Entropy of multiple bonds with restricted valence on the square lattice

Each edge of the infinite square lattice has a bond order from 0 to 3, and the four orders at a vertex must sum to 1, 2, 3, 4, 5, 6 or 7. All such assignments have weight 1. Bound κ = lim Z^(1/N), where Z sums these weights on a rectangle of N vertices, with the outgoing edges free. The entropy per vertex is ln κ.

Bounds are rounded outwards (lower ones down, upper ones up). Gaps and percentages come from the printed numbers.

Let λₙ and μₙ be the growth factors of Z per row on an open strip and on a cylinder, with rows of n vertices. Building Z column by column instead uses a matrix S that is symmetric, because the weights are mirror symmetric. Rayleigh's principle for S, with half of a strip as trial vector, gives κ^(n−m) ≥ λₙ/λₘ for even m < n, and tr Sⁿ gives κⁿ ≤ μₙ for even n (Calkin–Wilf).

Each growth factor is the top eigenvalue of a transfer matrix T, in which a row stands for the n edges that lead to the next. Rows equivalent under spatial symmetry form one class. Entry (i, j) sums the weights of all rows of class j that can follow one of class i. Rows that are forbidden, or that nothing can follow, are left out.

With no vertices a row is one free edge, so λ₀ = 4.
Strip of 1, on 0, 1, 2, 3: T = [15 16 15 13; 16 15 13 10; 15 13 10 6; 13 10 6 3] maps (46, 43, 36, 27) to (2269, 2119, 1771, 1325), so 1325/27 ≤ λ₁ ≤ 2269/46. Numerically, λ₁ ≈ 49.253.
Strip of 2, on 00, 01, 02, 03, 11, 12, 13, 22, 23, 33: T = [57 120 112 96 64 120 104 57 100 45; 60 120 108 88 60 109 90 50 84 36; 56 108 93 71 52 90 69 39 60 23; 48 88 71 55 40 63 48 24 35 12; 64 120 104 80 57 100 78 45 72 30; 60 109 90 63 50 84 60 36 53 20; 52 90 69 48 39 60 42 23 32 11; 57 100 78 48 45 72 46 30 40 14; 50 84 60 35 36 53 32 20 25 8; 45 72 46 24 30 40 22 14 16 5] maps (42, 39, 33, 25, 37, 32, 24, 27, 21, 17) to (26278, 24558, 20572, 15401, 23218, 19719, 15022, 17029, 13228, 10533), so 15401/25 ≤ λ₂ ≤ 17029/27. Numerically, λ₂ ≈ 624.65.
Cylinder of 2, joined both ways round, on 00, 01, 02, 03, 11, 12, 13, 22, 23, 33: T = [15 30 28 24 16 30 26 15 26 13; 15 30 27 22 15 28 23 13 23 10; 14 27 24 18 13 23 19 10 16 6; 12 22 18 15 10 16 13 6 9 3; 16 30 26 20 15 26 20 13 20 10; 15 28 23 16 13 23 16 10 16 6; 13 23 19 13 10 16 13 6 9 3; 15 26 20 12 13 20 12 10 12 6; 13 23 16 9 10 16 9 6 9 3; 13 20 12 6 10 12 6 6 6 3] maps (26, 24, 20, 15, 23, 20, 15, 18, 14, 12) to (4178, 3906, 3282, 2440, 3755, 3237, 2480, 2893, 2300, 1936), so 4178/26 ≤ μ₂ ≤ 2480/15. Numerically, μ₂ ≈ 162.78.

Each eigenvalue lies between a Rayleigh quotient and the largest ratio (Tv)ᵢ/vᵢ of a positive vector (Collatz–Wielandt), and what follows uses those enclosures unrounded, or the exact values. The table takes the best m, and gives the least gap so far in ln κ over the entropy, Δ ≈ 2.54 per vertex. The time at n = 5 includes finding μ₅.
n | m | κ ≥ | κ ≤ | gap/Δ | time
1 | 0 | 12.3131 | – | – | <0.01 s
2 | 0 | 12.4964 | 12.7586 | 0.82% | <0.01 s
3 | 2 | 12.6473 | – | 0.34% | <0.01 s
4 | 2 | 12.6490 | 12.6516 | 0.0081% | 0.01 s
5 | 4 | 12.6504 | – | 0.0037% | 0.04 s
6 | 4 | 12.650510 | 12.650539 | 9.0×10⁻⁵% | 0.2 s
7 | 6 | 12.650523 | – | 5.0×10⁻⁵% | 0.2 s
8 | 6 | 12.65052411 | 12.65052451 | 1.2×10⁻⁶% | 4 s
9 | 8 | 12.65052425 | – | 8.1×10⁻⁷% | 5 s

Parity matters here: λ₂/λ₁ = 12.683 exceeds κ and μ₃^(1/3) = 12.6408 is below κ. In ln κ, the row n = 4 lies 0.0047% of Δ below the best lower bound and 0.0033% above the best upper one, whereas the naive λ₄^(1/4) = 17.78 lies 13% above the upper.

Altogether 12.65052425 ≤ κ ≤ 12.65052451, so 2.537698657 ≤ ln κ ≤ 2.537698678. Averaging each vertex weight independently, like Pauling, gives κ ≈ 16 × 189/256 = 11.813, whose logarithm lies 2.7% of Δ below the lower bound.